Charge transfer with four strictly correlated electrons on 5 sites of a square lattice

A finite lattice model has four electrons, at most two per site. The sites are A (0,0), B (0,1), C (3,0), D (3,1), E (4,1):

  A     C
  B     D E

The Coulomb pair energy 60/r is rounded to w = 60, 42, 20, 19, 15, 15 at squared distances r² = 1, 2, 9, 10, 16, 17. A pair on one site has w = 180. For 0 ≤ x ≤ 1 the mean occupations are ρ = A 1.1, B 1.8 − x, C x, D 0.6, E 0.5. A plan is a mixture of configurations (lists of occupied sites) with these means, and V(x) is the least mean repulsion of any plan.

The pair energies are
    A   B   C   D   E
A 180  60  20  19  15
B     180  19  20  15
C         180  60  42
D             180  60
E                 180

Lower bounds. For a potential u on the sites, let c be the least of repulsion minus summed u over the 45 configurations. Averaging over a plan gives V(x) ≥ c + Σ u_i ρ_i(x), a line of slope u_C − u_B. Each u below is optimal at the stated x, and a configuration that attains c is in brackets.
1. At x = 0, u = (173, 174, 0, 18, 4) has c = 358 − 538 = −180 (AABD) and Σuρ = 516.3 − 174x, so V ≥ 336.3 − 174x.
2. At x = 1, u = (120, 0, 28, 45, 18) has c = 318 − 313 = 5 (AACD) and Σuρ = 168 + 28x, so V ≥ 173 + 28x.
3. Lines 1 and 2 cross at x ≈ 0.81, where u = (169, 50, 9, 27, 0) has c = 358 − 415 = −57 (AABD) and Σuρ = 292.1 − 41x, so V ≥ 235.1 − 41x.
4. Lines 1 and 3 cross at x ≈ 0.76, where u = (169, 170, 9, 27, 0) has c = 358 − 535 = −177 (AABD) and Σuρ = 508.1 − 161x, so V ≥ 331.1 − 161x.

Upper bounds. At both ends, and wherever the highest line changes, a plan attains it:
x = 0: 0.4 ABBD + 0.4 ABBE + 0.1 AABD + 0.1 ABDE costs 0.4·359 + 0.4·345 + 0.1·358 + 0.1·189 = 336.3.
Lines 1 and 4, x = 5.2/13 = 0.4: 0.4 ABBD + 0.4 ABCE + 0.1 AABD + 0.1 ABDE costs 0.4·359 + 0.4·171 + 0.1·358 + 0.1·189 = 266.7.
Lines 4 and 3, x = 96/120 = 0.8: 0.4 ABCD + 0.4 ABCE + 0.1 AABD + 0.1 ABDE costs 0.4·198 + 0.4·171 + 0.1·358 + 0.1·189 = 202.3.
Lines 3 and 2, x = 62.1/69 = 0.9: 0.5 ABCD + 0.4 ABCE + 0.1 AADE costs 0.5·198 + 0.4·171 + 0.1·308 = 198.2.
x = 1: 0.4 ABCD + 0.4 ABCE + 0.1 AACD + 0.1 ACDE costs 0.4·198 + 0.4·171 + 0.1·318 + 0.1·216 = 201.
Mixing neighbouring plans attains it in between, so V is exact throughout. Its greatest sag below its end-to-end chord is 25.76, and relative to that the largest gap was 25% with 2 lines and 18% with 3.

At a kink two potentials are optimal, so their difference stops a combination of counts n from fluctuating:
x | slope | in every optimal plan
0.4 | −174 → −161 | n(CD) = 1
0.8 | −161 → −41 | n(B) = 1
0.9 | −41 → 28 | n(C) − 67n(A) − 68n(B) = −134, and also n(AB) = 2
For any bias b between −161 and −41, V(x) − bx is least at x = 0.8.